The order of the levels of a sum of two powers

In the continuum in three dimensions, H = −∇² + V(r) (ħ = 1, mass ½), with V(r) = √r − 4/√r. A level's label starts with its number of radial nodes plus one. In what order do the lowest levels come, and how short a proof does each step have?

Bounds are rounded outwards (lower ones down, upper ones up), and each staircase's heights away from the curve that it bounds, sometimes with an extra margin. Gaps between levels come from the printed numbers.

At a fixed energy ε, w = √r times the radial function obeys w″ = Qw in the variable ln r, with Q = (ℓ + ½)² + r²(V − ε). By Sturm's theorem its zeros count the sector's levels below ε, and raising Q can only remove zeros. So a staircase above Q can prove that one level is below ε, and a staircase below Q that the next is above. The table lists consecutive levels from a validated integration, with the running number of states, not counting spin. It then gives the uncertified kinetic energy, the gap to the next level, between the middles of their intervals and relative to the lower one's kinetic energy, a separating ε, and the fewest steps found for the two staircases, with at most 60 each and round radii.

level | E between | states | ⟨T⟩ | gap | ε | steps
1s | −1.661 and −1.660 | 1 | 1.27 | 113% | −0.7 | 5 + 3
1p | −0.232 and −0.231 | 4 | 1.07 | 34% | −0.12 | 18 + 12
2s | 0.135 and 0.136 | 5 | 1.08 | 39% | 0.43 | 13 + 7
1d | 0.552 and 0.553 | 10 | 1.02 | 25% | 0.63 | 17 + 11
2p | 0.809 and 0.810 | 13 | 1.04 | 24% | 0.9 | 29 + 23
3s | 1.0627 and 1.0628 | 14 | 1.06 | 3.8% | – | none found
1f | 1.1027 and 1.1028 | 21 | 1.01 | 20% | 1.21 | 11 + 17
2d | 1.307 and 1.308 | 26 | 1.03 | 20% | 1.41 | 19 + 27
3p | 1.509 and 1.510 | 29 | 1.05 | – | – | –

Two of these pairs of staircases are written out below. On a step of height ±k², let a be k times its length in ln r. Then y = w′/w becomes k(y + k tanh a)/(k + y tanh a) for +k², and k(y − k tan a)/(k + y tan a) for −k². A finite first step starts w at y = k, and the last step adds a zero if it's entered with y < −k. A wall is an infinitely high step, which starts w at zero or ends the count. Each row gives the radius where a step ends, its height (proved in interval arithmetic), a, the new y and the zeros so far. The proof itself uses unrounded a and y.

For 2s < 0.43, Q = 0.25 − 4r^(3/2) − 0.43r² + r^(5/2), and a staircase above Q must give at least two zeros:
r | height | a | y | zeros
0.19 | 0.26 | – | 0.5099 | 0
0.33 | −0.08 | 0.1561 | 0.3625 | 0
0.47 | −0.49 | 0.2475 | 0.1641 | 0
0.63 | −0.98 | 0.2900 | −0.1252 | 0
0.8 | −1.6 | 0.3022 | −0.5360 | 0
1.05 | −2.31 | 0.4133 | −1.423 | 0
2.25 | −3.39 | 1.403 | 3.450 | 1
3.7 | −7.77 | 1.386 | −1.506 | 1
4.3 | −5.02 | 0.3367 | −2.995 | 1
4.8 | −1.24 | 0.1225 | −4.682 | 1
5.6 | 7.97 | 0.4352 | −11.00 | 1
7.7 | 53.82 | 2.336 | 8.057 | 2
∞ | wall | – | – | 2

For 1d > 0.43, Q = 6.25 − 4r^(3/2) − 0.43r² + r^(5/2), and a staircase below Q must give no zeros:
r | height | a | y | zeros
1.2 | 1.94 | – | 1.393 | 0
1.65 | 0.09 | 0.09554 | 0.9856 | 0
2.1 | −1.43 | 0.2884 | 0.5069 | 0
4.1 | −2.82 | 1.124 | −1.838 | 0
4.9 | −0.15 | 0.06904 | −2.775 | 0
6 | 5.68 | 0.4827 | −3.569 | 0
∞ | 20.16 | – | k ≈ 4.490 | 0

For 1d < 0.63, Q = 6.25 − 4r^(3/2) − 0.63r² + r^(5/2), and a staircase above Q must give at least one zero:
r | height | a | y | zeros
0.92 | 6.26 | – | 2.502 | 0
1.3 | 3 | 0.5988 | 1.933 | 0
1.55 | 1.19 | 0.1919 | 1.602 | 0
1.8 | 0.01 | 0.01495 | 1.294 | 0
2.05 | −1.1 | 0.1364 | 0.9832 | 0
2.3 | −2.12 | 0.1675 | 0.6614 | 0
2.55 | −3.01 | 0.1790 | 0.3250 | 0
2.9 | −3.75 | 0.2491 | −0.1607 | 0
3.7 | −4.48 | 0.5157 | −1.422 | 0
4.1 | −3.5 | 0.1920 | −2.095 | 0
4.4 | −2.25 | 0.1059 | −2.647 | 0
4.8 | 0.15 | 0.03370 | −3.422 | 0
5.2 | 3.45 | 0.1487 | −4.324 | 0
5.8 | 10.2 | 0.3488 | −5.958 | 0
6.6 | 22.9 | 0.6183 | −10.55 | 0
8.9 | 86.45 | 2.780 | 10.51 | 1
∞ | wall | – | – | 1

For 2p > 0.63, Q = 2.25 − 4r^(3/2) − 0.63r² + r^(5/2), and a staircase below Q must give at most one zero:
r | height | a | y | zeros
0.5 | 0.85 | – | 0.9220 | 0
0.75 | −0.22 | 0.1902 | 0.6034 | 0
0.98 | −1.29 | 0.3038 | 0.2120 | 0
1.2 | −2.34 | 0.3098 | −0.2659 | 0
1.45 | −3.53 | 0.3556 | −1.017 | 0
1.85 | −5.32 | 0.5619 | −3.418 | 0
4.4 | −8.81 | 2.572 | −0.8723 | 1
5 | −6.26 | 0.3198 | −1.923 | 1
5.7 | −2.32 | 0.1996 | −2.996 | 1
6.7 | 4.91 | 0.3582 | −4.175 | 1
∞ | 20.79 | – | k ≈ 4.560 | 1